Ground-state phase diagram of the hard-core lattice gas on the centred rectangular lattice

The infinite centred rectangular lattice consists of the integer points (x, y) with x + y even, with metric R² = x² + 2y². Each site has an occupation n = 0 or 1, and H = Σ V nᵢnⱼ − Σ μ nᵢ, counting each pair once, with couplings labelled by symmetry class. No two particles may form a pair of class 1, 2 or 3.

class | R² | example | pairs per site
1 | 3 | (0,0) to (1,1) | 2
2 | 4 | (0,0) to (2,0) | 1
3 | 8 | (0,0) to (0,2) | 1
4 | 11 | (0,0) to (3,1) | 2
6 | 16 | (0,0) to (4,0) | 1

Bound the ground-state energy per site, E₀, for all real V₄, V₆ and μ.

With spatial averages θ = ⟨n⟩ and P = ⟨nᵢnⱼ⟩, the energy per site is E = −μθ + 2V₄P₄ + V₆P₆. An inequality that holds in every state of a small cluster can be averaged over all the cluster's symmetry images. That makes it a linear constraint on these moments in any configuration, periodic or not. Below, a, b, c, … are the values on a cluster's sites, in order, and brackets give the classes of their pairs.

On the 4-site cluster a (1,−1), b (0,0), c (4,0), d (1,1) [ab, ad, bd excluded; ac, cd in class 4; bc in 6], the integer N = a+b−c+d has ⟨N⟩ = 2θ and ⟨N²⟩ = 4θ − 4P₄ − 2P₆, so N(N−1) ≥ 0 gives L₁ = θ − 2P₄ − P₆ ≥ 0.
On the 8-site cluster a (−2,0), b (0,0), c (2,0), d (−1,1), e (1,1), f (3,1), g (0,2), k (2,2), add these lines, whose means follow the arrows:
  −(b + c + d + e + f + k) → −6θ
  bf + cd + dk + fg → 4P₄
  ac + df → 2P₆
  bk − ag → 0, in a further class 5, with R² = 12
Over 23 allowed states the least sum is −1, so L₂ = 1 − 6θ + 4P₄ + 2P₆ ≥ 0.

These, with the obvious P₄ ≥ 0 and P₆ ≥ 0, enclose a polytope with 4 vertices. As E is linear, its least value at a vertex bounds E₀ from below.

vertex | k with Lₖ = 0 | θ | P₄ | P₆ | E
I | 1 | 0 | 0 | 0 | 0
II | 1, 2 | 1/4 | 1/8 | 0 | (V₄ − μ)/4
III | 1, 2 | 1/4 | 0 | 1/4 | (V₆ − μ)/4
IV | 2 | 1/6 | 0 | 0 | −μ/6

Periodic structures realize these:
I: the empty lattice.
II: particles only where 3x − y ≡ 0 mod 8 (4-site cell).
III: particles only at (0,0), with periods (2,2), (2,−2) (4-site cell).
IV: particles only where 5x − y ≡ 0 mod 12 (6-site cell).

As all 4 are realized, the bound is always exact. A realized vertex is a ground state wherever no adjacent vertex (in brackets) is lower:
I: V₄ ≥ μ (II), V₆ ≥ μ (III), μ ≤ 0 (IV).
II: μ ≥ V₄ (I), V₆ ≥ V₄ (III), μ ≥ 3V₄ (IV).
III: μ ≥ V₆ (I), V₄ ≥ V₆ (II), μ ≥ 3V₆ (IV).
IV: μ ≥ 0 (I), 3V₄ ≥ μ (II), 3V₆ ≥ μ (III).

The last table starts from the box in which each moment has its own range, and admits the Lₖ by cluster size. It counts the region's vertices and those that a structure realizes. The searches whose results were kept took 0.1 s, with candidate clusters and inequalities already listed.

inequalities | vertices | realized | relative volume
none | 8 | 1 | 1150
up to 4 sites | 4 | 1 | 96.0
up to 8 sites | 4 | 4 | 1.00